A sum of squares for two coupled anharmonic coordinates

(a) A particle in two dimensions has H = −∇² + V with V = 4x⁴ + 2y⁴ − x²y/2 − 2y² (ħ²/2m = 1). E₀ is its lowest energy. Enclose E₀ between a sum of squares and a Gaussian.
(b) As in (a), with V = 4x⁴ + 4y⁴ − x²y/2 − 2y².
(c) As in (a), with V = 4x⁴ + 9y⁴ − x²y/2 − 2y².

Bounds are rounded outwards (lower ones down, upper ones up). Gaps and percentages come from the rounded numbers as printed.

(a) For any real vector field W, H = ΣAᵢ†Aᵢ + U with Aᵢ = ∂ᵢ + Wᵢ and U = V + div W − |W|². So E₀ ≥ min U.

W = (x, y) has div W = 2 and |W|² = x² + y², so
  U = 4x⁴ + 2y⁴ − x²y/2 − x² − 3y² + 2
    = 4(x² − y²/16 − 3/16)² + (127/64)(y² − 99/127)² + (1/2)(xy − x/2)² + 3x²/8 + 83/127
and E₀ ≥ 83/127 > 0.65.

W = (3x/2, y/2) has div W = 2 and |W|² = 9x²/4 + y²/4, so
  U = 4x⁴ + 2y⁴ − x²y/2 − 9x²/4 − 9y²/4 + 2
    = 4(x² − y/16 − 9/32)² + 2(y² − 5/8)² + (15/64)(y − 3/10)² + 141/160
and E₀ ≥ 141/160 > 0.88.

W = (3x/2, 3y/4) has div W = 9/4 and |W|² = 9x²/4 + 9y²/16, so
  U = 4x⁴ + 2y⁴ − x²y/2 − 9x²/4 − 41y²/16 + 9/4
    = 4(x² − y²/32 − 5/16)² + (511/256)(y² − 338/511)² + (1/4)(xy − x)² + 4031/4088
and E₀ ≥ 4031/4088 > 0.98.

Upper bound. Let ψ² be Gaussian with variances (α, β) and mean (0, y₀), so that its kinetic energy is 1/(4α) + 1/(4β). Here ⟨V⟩ = 12α² + 2y₀⁴ + 12y₀²β + 6β² − y₀α/2 − 2y₀² − 2β. With α = 1/5, β = 2/5 and y₀ = 0, E₀ ≤ (5/4 + 5/8) + (12/25 + 24/25 − 4/5) = 503/200 < 2.52.

So 0.98 ≤ E₀ ≤ 2.52, a gap of 54% of the zero-point energy (2.86). Numerically (uncertified) E₀ ≈ 2.357. On the same scale the lower bounds 0.65, 0.88 and 0.98 miss it by 60%, 52% and 48%, and the upper by 5.7%.

(b) W = (3x/2, 3y/2) has div W = 3 and |W|² = 9x²/4 + 9y²/4, so
  U = 4x⁴ + 4y⁴ − x²y/2 − 9x²/4 − 17y²/4 + 3
    = 4(x² − y/16 − 9/32)² + 4(y² − 9/16)² + (15/64)(y − 3/10)² + 447/320
and E₀ ≥ 447/320 > 1.39.

W = (3x/2, y) has div W = 5/2 and |W|² = 9x²/4 + y², so
  U = 4x⁴ + 4y⁴ − x²y/2 − 9x²/4 − 3y² + 5/2
    = 4(x² − y/16 − 9/32)² + 4(y² − 5/12)² + (61/192)(y − 27/122)² + 809/549
and E₀ ≥ 809/549 > 1.47.

Upper bound. Here ⟨V⟩ = 12α² + 4y₀⁴ + 24y₀²β + 12β² − y₀α/2 − 2y₀² − 2β. With α = 1/4, β = 1/4 and y₀ = 0, E₀ ≤ (1 + 1) + (3/4 + 3/4 − 1/2) = 3.

So 1.47 ≤ E₀ ≤ 3.00, a gap of 49% of the zero-point energy (3.12). Numerically (uncertified) E₀ ≈ 2.870. On the same scale the lower bounds 1.39 and 1.47 miss it by 47% and 45%, and the upper by 4.2%.

(c) W = (3x/2, 3y/2) has div W = 3 and |W|² = 9x²/4 + 9y²/4, so
  U = 4x⁴ + 9y⁴ − x²y/2 − 9x²/4 − 17y²/4 + 3
    = 4(x² − y/16 − 9/32)² + 9(y² − 1/4)² + (15/64)(y − 3/10)² + 21/10
and E₀ ≥ 21/10 = 2.1.

Upper bound. Here ⟨V⟩ = 12α² + 9y₀⁴ + 54y₀²β + 27β² − y₀α/2 − 2y₀² − 2β. With α = 1/5, β = 1/5 and y₀ = 0, E₀ ≤ (5/4 + 5/4) + (12/25 + 27/25 − 2/5) = 183/50 = 3.66.

So 2.10 ≤ E₀ ≤ 3.66, a gap of 43% of the zero-point energy (3.64). Numerically (uncertified) E₀ ≈ 3.524. On the same scale the lower bound misses it by 39%, and the upper by 3.7%.